O(8) quantum rotors on the honeycomb lattice

Each site of the infinite honeycomb lattice has a unit vector n with 8 components, whose squared angular momentum L² has levels l(l + 6). A site has 3 neighbours.
H = ½ Σ L_i² − 3 Σ_⟨ij⟩ n_i·n_j.
Bound the ground-state energy per site, e.

Bounds are rounded outwards (lower ones down, upper ones up). Gaps come from the printed bounds.

Write the coupling as −(9/2)n·γn, where the matrix γ has 1/3 on bonds. Then −1 ≤ γ ≤ 1, and dropping L² gives e ≥ −9/2. Next give each bond the share |γ_ij| of its ends' kinetic energy. Its ground state is rotation invariant, and there it is |γ_ij| times the pendulum L² − 9 cos θ, with cos θ = n_i·n_j, which is tridiagonal on the zonal harmonics C_l, since cos θ C_l = ((l + 6)C_(l+1) + l C_(l−1))/(2l + 6). Its off-diagonal entries are negative, so putting any positive numbers in place of the C_l bounds it by the least ratio of a row's value to its C_l. Successive ratios C_l/C_(l−1) = 0.15, 0.108, 0.0808, 0.0737, 1, 1, … give at least −1.351. The shares add up to ½ per site, so e ≥ −0.676.

Completing a square gives L_i² ≥ div F_i − F_i² for any tangent field F_i. For a matrix B = b(γ), let F_i be the part of (Bn)_i tangent to the sphere, and s = n_i·(Bn)_i. Then L_i² ≥ 7(B_ii − s) + s² − (Bn)_i², and s² − 7s ≥ −49/4. What is left of H is a quadratic form in unit vectors, which its extreme eigenvalue bounds, so
e ≥ (7/2) tr b − 49/8 − ½ max(b² + 9γ),
with the trace taken per site and the maximum over −1 ≤ γ ≤ 1. Closed walks give tr γ² = 3/3² = 1/3, tr γ⁴ = 15/3⁴ and tr γ⁶ = 93/3⁶, while tr γ = tr γ³ = tr γ⁵ = 0.
b = 3.84 − 1.17γ has tr b = 3.84 and b² + 9γ = 14.7456 + 0.0144γ + 1.3689γ² ≤ 16.129, so e ≥ −0.750.
b = 3.79 − 1.23γ − 0.23γ² has tr b ≈ 3.71333 and b² + 9γ = 14.3641 − 0.3234γ − 0.2305γ² + 0.5658γ³ + 0.0529γ⁴ ≤ 14.429, so e ≥ −0.343.
b = 3.76 − 1.2γ − 0.22γ² − 0.07γ³ has tr b ≈ 3.68667 and b² + 9γ = 14.1376 − 0.024γ − 0.2144γ² + 0.0016γ³ + 0.2164γ⁴ + 0.0308γ⁵ + 0.0049γ⁶ ≤ 14.153, so e ≥ −0.299.
The spherical model's b = √(13.87 − 9γ) has tr b ≥ 3.6532 by Gauss quadrature, so e ≥ −0.274.

From above, independent rotors with |ψ|² = exp(κ cos θ) have ⟨cos θ⟩ = m(κ) = I₄(κ)/I₃(κ) and energy (7/8)κm − (9/2)m². No κ that was tried goes below 0. Let h = 9γn. The Jastrow state |ψ|² = exp(½β Σ n·h) has, by parts, the energy ((7/8)β − ½)⟨n·h⟩. Take β = 0.27. Given the neighbours, n·h has the mean |h|m(β|h|). As m(x)/x falls, |h| ≤ 9, and ⟨h²⟩ ≥ 27 by Griffiths' inequality, ⟨n·h⟩ ≥ 3m(2.43) ≥ 0.8512, and e ≤ −0.224. Let |ψ|² be the distribution of the directions of Gaussian vectors, each component with covariance R = (9 + 7.2 − 9γ)^(−1/2). Their correlation ρ ≥ 0.10015 across bonds gives ⟨n_i·n_j⟩ = (1225π/4096)ρ ₂F₁(½, ½; 5; ρ²) ≥ 0.094144. The kinetic energy is ⅛ of the Fisher information under rotations, which forgetting the lengths can't raise. So it is at most 7(R_ii (R⁻¹)_ii − 1) ≤ 0.21160, and e ≤ 0.21160 − 9/2 × 0.094144 ≤ −0.212.

The table collects the lower bounds, by the degree of b. Gaps to −0.224 are relative to the best trial state's |e|, 0.224.
method | e ≥ | gap | seconds
single bonds | −0.676 | 202% | –
degree 1 | −0.750 | 235% | 0.004
degree 2 | −0.343 | 53% | 0.007
degree 3 | −0.299 | 33% | 0.008
degree 5 | −0.275 | 23% | 0.01
degree 8 | −0.274 | 22% | 0.02
square root | −0.274 | 22% | 0.1
So −0.274 ≤ e ≤ −0.224. Second-order perturbation theory gives −(3/2 × 9)/56 ≈ −0.241, which isn't excluded. Spin waves give −9/2 + 7/2 × 2.833 ≈ 5.42, above a trial state.

With the coupling scaled, and the better lower bound's gap relative to the size of the upper bound:
factor | e ≥ (bonds) | e ≥ (square root) | e ≤ | state | gap
1/8 | −0.01132 | −0.00433 | −0.00376 | Jastrow | 15%
1/4 | −0.04500 | −0.01722 | −0.01498 | Jastrow | 15%
1/2 | −0.1776 | −0.0688 | −0.0590 | Jastrow | 17%
2 | −2.349 | −1.086 | −0.843 | Gaussian | 29%
4 | −7.13 | −4.30 | −3.41 | Gaussian | 26%
16 | −46.41 | −38.47 | −35.74 | product | 7.6%